Is there a gap in a qubit chain with the moves 001 ↔ 010 and 011 ↔ 110?

Each site of an infinite chain has the states |0⟩, |1⟩, and H = Σhᵢ, where hᵢ acts on 3 consecutive sites as P₁ + P₂ + P₃, with orthogonal projectors on
P₁: |001⟩ + 2|010⟩
P₂: |011⟩ − 2|110⟩
P₃: |100⟩
Bound Δ, the infimum of the positive spectrum over all finite defects and domain walls between zero-energy states.

All bounds are rounded outwards (lower ones down, upper ones up). The percentage width comes from the printed bounds, as does the percentage after “at least”, which is rounded down.

The moves conserve the count N(1). Up to period 3, the repeating patterns on which no term acts are 0 and 1.

Upper bounds. H maps a finite defect in such patterns only to other shapes and positions of it, and any positive level among these is at least Δ (z is the Bloch phase per step, tried at ±1). A search of hundreds of defects for low levels gave these examples:
- …000 1 000… only hops, in steps of 1. On it 5H = 10 + 2z + 2z⁻¹. At z = −1 this is 6/5.
- …111 0 111… only hops, in steps of 2. On it 5H = 5 − 2z − 2z⁻¹. At z = 1 this is 1/5.
- …000 1111100 111… reaches more than 1000 shapes. Keeping 3, 10, 40, 200, 1000 of them, always adding the narrowest neighbour (widths up to 7, 7, 7, 9, 11), and minimizing ⟨H²⟩/⟨H⟩, which ignores zero modes, gives Δ ≤ 2.26, 0.481, 0.110, 0.0632, 0.0524.

On 4 sites, h₁+h₂ splits the strings on which it acts into connected classes:
0001 0010 0100: [[1,2,0], [2,5,2], [0,2,9]]/5, characteristic polynomial (x − 1)(25x² − 50x + 1), eigenvalues (5 − 2√6)/5, 1, (5 + 2√6)/5
0011 0101 0110 1100: [[2,2,−2,0], [2,4,0,0], [−2,0,5,−2], [0,0,−2,9]]/5, characteristic polynomial 125x⁴ − 500x³ + 625x² − 250x + 4, eigenvalues 0.0167, 0.818, 1.18, 1.98
0111 1101 (and 1 more with this spectrum): [[1,−2], [−2,4]]/5, eigenvalues 0, 1
1000: 1
1001 1010: [[6,2], [2,4]]/5, characteristic polynomial 5x² − 10x + 4, eigenvalues (5 − √5)/5, (5 + √5)/5

On 5 sites, h₁+h₂+h₃ has these classes:
00001 00010 00100 01000: [[1,2,0,0], [2,5,2,0], [0,2,10,2], [0,0,2,9]]/5, characteristic polynomial (x − 1)(25x³ − 100x² + 97x − 2), eigenvalues 0.0211, 1, 1.59, 2.39
00011 00101 00110 01001 01010 01100 11000: [[2,2,−2,0,0,0,0], [2,5,0,2,0,0,0], [−2,0,6,0,2,−2,0], [0,2,0,10,2,0,0], [0,0,2,2,8,0,0], [0,0,−2,0,0,10,−2], [0,0,0,0,0,−2,9]]/5, eigenvalues 0.0419, 0.883, 1.04, 1.48, …
00111 01011 01101 01110 11001 11010: [[2,2,−2,0,0,0], [2,5,0,−2,0,0], [−2,0,5,0,−2,0], [0,−2,0,5,0,−2], [0,0,−2,0,10,2], [0,0,0,−2,2,8]]/5, characteristic polynomial (5x − 3)(5x − 7)(125x⁴ − 625x³ + 980x² − 480x + 8), eigenvalues 0.0173, 3/5, 0.930, 7/5, …
01111 11011 11110: [[1,−2,0], [−2,5,−2], [0,−2,4]]/5, eigenvalues 0, 3/5, 7/5
10000: 1
10001 10010 10100: [[6,2,0], [2,10,2], [0,2,9]]/5, eigenvalues 1, 8/5, 12/5
10011 10101 10110 11100: [[7,2,−2,0], [2,4,0,0], [−2,0,5,−2], [0,0,−2,9]]/5, characteristic polynomial 125x⁴ − 625x³ + 1075x² − 735x + 168, eigenvalues 0.485, 0.819, 1.67, 2.03
10111 11101: [[1,−2], [−2,4]]/5, eigenvalues 0, 1

Lower bounds. Let εₘ be the least nonzero level of m consecutive terms with open ends. Terms more than 2 apart commute, so their products are ≥ 0, and ‖h‖ ≤ 1. Squaring the block and adding its translates, as Knabe did, then gives Δ ≥ (mεₘ − 2²)/(m − 2), which no length below makes positive. More flexibly, a semidefinite program makes Σᵢⱼhᵢhⱼ/(m − |i − j|) − γΣhᵢ/m + Y⊗1 − 1⊗Y ≥ 0 on the block, where Y acts on the excited states of m − 1 terms, within each class of strings that they connect. Over all translates Y cancels and only distant products are missing, so H² ≥ γH and Δ ≥ γ.
m | largest matrix | εₘ ≥ | in the class of | unknowns in Y | γ | seconds
3 | 7 | 0.0172 | 00111 | 22 | fails (≈ −0.30) | 0.04
4 | 13 | 0.0178 | 001111 | 80 | 0.000738 | 0.1
5 | 24 | 0.0177 | 0011111 | 283 | 0.0322 | 0.2
6 | 46 | 0.0177 | 00111111 | 1015 | 0.0449 | 0.6
7 | 86 | 0.0177 | 001111111 | 3714 | 0.0472 | 11
8 | 166 | 0.0176 | 0011111111 | – | not run | 0.1
9 | 314 | 0.0176 | 00111111111 | – | not run | 0.4

What mattered at m = 6. Each version of that inequality is limited by a worst block state (uncertified), whose products at distance 0, 1, … add up to about the best γ, in units of its energy. With Y = 0 it has 40, 52, 5, 3, <1, <1% of its energy on successive terms, whereas Y forces equal shares.
version | % of its energy in the leading parts of h | products by distance | γ
Y = 0 | P₂: 51, P₃: 47, P₁: 2 | 1.000, −1.107, −0.120, 0.051, 0.002, 0.002 | none
no products beyond distance 2 | P₁: 36, P₃: 34, P₂: 30 | 1.000, −0.858, −0.199 | none
full | P₁: 36, P₃: 35, P₂: 29 | 1.0000, −0.8954, −0.1254, 0.0545, 0.0097, 0.0016 | 0.0449

So 0.0472 ≤ Δ ≤ 0.0524, a width of 9.9% of the upper bound. The level ε₉ ≤ 0.0177, with 39, 52, 5, 3, 1, <1, ≈0, ≈0, ≈0% of its energy on successive terms, lies at least 62% below Δ: the ends put it inside the bulk gap.